Second-order bounds on the occupation of 4au in oxalyl chloride

Oxalyl chloride, C₂Cl₂O₂, has the SMILES ClC(=O)C(Cl)=O, whose order numbers its heavy atoms. It is held planar, with these (y, z) in Å and their images under (y, z) → (−y, −z): Cl1 (0.65, 2.05), C2 (−0.40, 0.66), O3 (−1.59, 0.71). Ĥ is the Coulomb Hamiltonian of 10 electrons (52 more are frozen) in 9 orbitals: 12bu² 3bg² 3au² 12ag² 13ag² of Hartree–Fock (RHF) in cc-pVDZ, and the span of their 4 most occupied MP2 natural virtuals. Its rounded integrals define a finite-basis problem, not the continuum one. Energies are in Eh, with totals counted from E(RHF) = −1144.464 Eh. The Fock levels are 12bu −0.513, 3bg −0.501, 3au −0.490, 12ag −0.489, 13ag −0.469, 4au 0.225, 13bu 0.384, 4bg 0.560 and 14ag 0.632. Percentages are uncertified weights of vectors in excitations i → a of the RHF determinant (only the largest are listed).

ψ is the lowest of 1368 ¹Ag states (in C₂h), and A is the occupation of 4au, the number of electrons in that orbital. Operators are projected on these states. Enclose ⟨A⟩ in ψ with a width quadratic in the error of the trial states φ: configuration interaction truncated by excitation rank. A sharp floor under the second level may be used. Bounds are rounded outwards. Widths are taken from the printed bounds; other table entries, intermediate steps and diagnostics use unrounded values.

As exceptions, shares of the width and ratios quoted in the text come from the printed numbers. The bound s on the sine of φ's angle to ψ is rounded up.

The one-electron matrix of A has the rounded eigenvalues 0 (×8), 1. Filling the unrounded ones from either end with 5 pairs gives A₋ = 0 ≤ A ≤ A₊ = 2. The second ¹Ag level (94% 3au → 4au), rounded down, is β = 0.492. A verified Cholesky factorization of Ĥ − β plus a rank-one term proves that only ψ lies below it (this step needs the whole matrix, and is not timed below). Let E and a be the means in φ, r = (Ĥ − E)φ, σ = ‖r‖ and f = (A − a)φ. By Temple and Eckart, the sine of φ's angle to ψ is at most s = σ/√(σ² + (β − E)²).

For x ⊥ φ, subtracting [Ĥ, |x⟩⟨φ| − |φ⟩⟨x|] from A leaves ⟨A⟩ unchanged since ψ is an eigenstate (the hypervirial theorem). In φ, the mean becomes a′ = a − 2⟨r, x⟩ and the spread ρ = ‖f − Kx‖, where K is Ĥ − E projected off φ. Splitting ψ along and across φ then puts ⟨A⟩ between a′ ∓ 2sρ + s²(A∓ − a′ ∓ 2σ‖x‖), and solving Kx ≈ f removes the term linear in s.

CISDT has E = −0.0233 and σ = 0.02621, so s = 0.02621/√(0.02621² + 0.5153²) ≈ 0.0508. It has a = 0.01140, ‖f‖ = 0.1285 and ⟨r, f⟩ = 0. On f, K has mean 1.1497 and root mean square 1.1754, so the best multiple is x = (1.1497/1.1754²) f = 0.832 f, with ρ = 0.1285×√(1 − (1.1497/1.1754)²) ≈ 0.0267. With x minimizing ρ among m vectors f, Kf, …:
m | ms | ρ | ‖x‖ | a′ | 2sρ | lower | upper
0 | – | 0.128 | 0 | 0.01140 | 0.0131 | A₋ | 0.030
1 | 8 | 0.0267 | 0.107 | 0.01140 | 0.00272 | 0.008 | 0.020
2 | 16 | 0.0141 | 0.114 | 0.01173 | 0.00144 | 0.0102 | 0.0184
4 | 34 | 0.00441 | 0.121 | 0.01166 | 0.000448 | 0.0111 | 0.0173
8 | 54 | 0.000264 | 0.122 | 0.01168 | 2.68×10⁻⁵ | 0.0116 | 0.0169
16 | 89 | 1.11×10⁻⁶ | 0.122 | 0.01167 | 1.13×10⁻⁷ | 0.0116 | 0.0169

At m = 8 the bounds are 0.01168 − 2.68×10⁻⁵ − 0.00258×(0.012 + 0.0064) and 0.01168 + 2.68×10⁻⁵ + 0.00258×(1.988 + 0.0064). The two terms in ρ are then 1.0% of the width. The last x is 28% 3au² → 4au², 26% 3bg² → 4au² and 13% 3bg 3au → 4au 4bg, and its largest contributions to a′ − a are 4.4×10⁻⁵ (3bg² 3au² → 4au² 4bg²), 2.2×10⁻⁵ (3bg² 3au 13ag → 4au² 13bu 4bg) and 1.7×10⁻⁵ (3bg² 13ag² → 4au² 13bu²).

Diagonalization gives 0.011792, from which these errors are counted. Each row uses the first m within 15% of its best width, and the last column divides its width by 0.0118, the distance from RHF's 0 to the uncertified true 0.0118 (A₋ or A₊ marks a bound no better than that):
φ | dimension | σ | s | error of a | of the last a′ | width at m = 0 | m used | lower | upper | relative width
RHF | 1 | 0.181 | 0.345 | −0.012 | −0.012 | 0.24 | 0 | A₋ | 0.24 | 20
CISD | 66 | 0.0283 | 0.0548 | −0.00049 | −0.00015 | 0.032 | 8 | 0.0115 | 0.0177 | 0.53
CISDT | 276 | 0.0262 | 0.0508 | −0.00039 | −0.00012 | 0.030 | 8 | 0.0116 | 0.0169 | 0.45
CISDTQ | 717 | 0.00230 | 0.00446 | −3.3×10⁻⁶ | −5.5×10⁻⁷ | 0.0024 | 8 | 0.011789 | 0.011833 | 0.0037
CISDTQ5 | 1116 | 0.00180 | 0.00349 | −1.9×10⁻⁶ | −3.3×10⁻⁷ | 0.0020 | 8 | 0.011790 | 0.011818 | 0.0024

For RHF the commutator gains less than 15%. From CISD to CISDTQ5, s falls 16-fold, the plain width 16-fold and the corrected one 220-fold. The largest changes of occupation from RHF are 3bg −0.009, 3au −0.009, 4au +0.012, 13bu +0.009 and 14ag +0.007 (uncertified).